Frustrating spins 3/2 and 7/2 on a Möbius ladder with 3 rungs

Sites 1, 4 have spin s = 3/2; sites 2, 3, 5, 6 have spin s = 7/2. H = Σ J Sᵢ·Sⱼ over 9 bonds:
J = 1 on 1–2, 1–6, 3–4, 4–5
J = −1 on 1–4, 2–5, 3–6
J = x on 2–3, 5–6
As x rises from 0, bound the first point x* at which the ground state's total spin changes.

Bounds are rounded outwards (lower ones down, upper ones up), and the intercepts and slopes of the states' lines are rounded up. Percentages come from the printed bounds.

Write H = A + xB. For x ≤ 0, Lieb–Mattis applies to the sublattices {1,4} and {2,3,5,6}, of spins 2×3/2 = 3 and 4×7/2 = 14, so S = 11. Let E be the lowest energy with S = 11, and F that of the other 17 sectors. Certified diagonalization (0.8 s) gives, at x = 0:
S | multiplets | energy ≥ | slope ⟨B⟩ ≤
7 | 536 | −43.762 | −0.627
8 | 448 | −45.290 | 4.851
9 | 352 | −46.818 | 10.824
10 | 260 | −48.347 | 17.291
11 | 180 | −49.875 | 24.252
12 | 116 | −43.691 | 24.329
13 | 68 | −37.039 | 24.386
14 | 35 | −29.911 | 24.434
The 10 sectors left out have energy ≥ −42.234.

Split B into solvable pieces:
  S₂·S₃ ≥ −(7/2)×(7/2 + 1) = −15.75; likewise S₅·S₆
So B ≥ −2×15.75 = −31.5. By Weyl, F ≥ −48.347 − 31.5x while E's state at x = 0 gives E ≤ −49.874 + 24.252x, so x* ≥ 1.527/55.752 ≥ 0.0273.

E and F are concave, so they lie above their chords and below their states' lines ⟨A⟩ + x⟨B⟩. The spin holds while one of E's lines is under F's chords, and has changed once one of F's lines is under E's chords. A coarse scan first finds the spin changed at x = 0.5, so start there.
x = 0.5: E ≥ −37.782 with line −49.833 + 24.103x, and F ≥ −46.573 (S = 3) with line −37.54 − 18.062x.
  −49.874 + 24.252x minus F's chord is −1.527 at 0 and 8.825 at 0.5, so x* ≥ 0.5×1.527/10.352 ≥ 0.073.
  S = 10's line from x = 0, −48.346 + 17.291x, minus E's chord is 1.529 at 0 and −1.9185 at 0.5, so x* ≤ 0.5×1.529/3.4475 ≤ 0.23.
x = 0.15: E ≥ −46.24 with line −49.872 + 24.218x, and F ≥ −45.755 (S = 10) with line −48.344 + 17.266x.
  [0, 0.15] is safe: at worst, at 0.15, −46.239 < −45.755.
  −49.872 + 24.218x minus F's chord is −0.4843 at 0.15 and 8.81 at 0.5, so x* ≥ 0.15 + 0.35×0.4843/9.2943 ≥ 0.168.
  −48.344 + 17.266x minus E's chord is 0.4859 at 0.15 and −1.929 at 0.5, so x* ≤ 0.15 + 0.35×0.4859/2.4149 ≤ 0.221.
x = 0.25: E ≥ −43.82 with line −49.866 + 24.191x, and F ≥ −44.119 (S = 9) with line −46.811 + 10.773x.
  −49.872 + 24.218x minus F's chord is −0.4843 at 0.15 and 0.3015 at 0.25, so x* ≥ 0.15 + 0.1×0.4843/0.7858 ≥ 0.2116.
  −48.344 + 17.266x minus E's chord is 0.4859 at 0.15 and −0.2075 at 0.25, so x* ≤ 0.15 + 0.1×0.4859/0.6934 ≤ 0.2201.
x = 0.215: E ≥ −44.666 with line −49.8689 + 24.2002x, and F ≥ −44.6325 (S = 10) with line −48.3419 + 17.2535x.
  [0.15, 0.215] is safe: at worst, at 0.215, −44.665 < −44.633.
  −49.8689 + 24.2002x minus F's chord is −0.033357 at 0.215 and 0.30015 at 0.25, so x* ≥ 0.215 + 0.035×0.033357/0.333507 ≥ 0.2185.
  −48.3419 + 17.2535x minus E's chord is 0.0336025 at 0.215 and −0.208525 at 0.25, so x* ≤ 0.215 + 0.035×0.0336025/0.2421275 ≤ 0.2199.
x = 0.2205: E ≥ −44.5329 with line −49.8686 + 24.1987x, and F ≥ −44.5376 (S = 10) with line −48.3416 + 17.2524x.
  −49.8686 + 24.1987x minus F's chord is −0.0333795 at 0.215 and 0.00481335 at 0.2205, so x* ≥ 0.215 + 0.0055×0.0333795/0.03819285 ≥ 0.2198.

So 0.2198 ≤ x* ≤ 0.2199. The width is 0.045% of the lower end, and Weyl's bound reached 12% of that end. To first order in x, S = 10 would cross at (−48.347 + 49.875)/(24.252 − 17.291) ≈ 0.220. Classical spins start to cant near 0.214. Further diagonalization finds a ground state with S = 10 at x = 0.221; S = 3 at x = 0.5; S = 0 at x = 1; S = 1 at x = 1.5; S = 2 at x = 2 and 3; S = 3 at x = 5 and 10.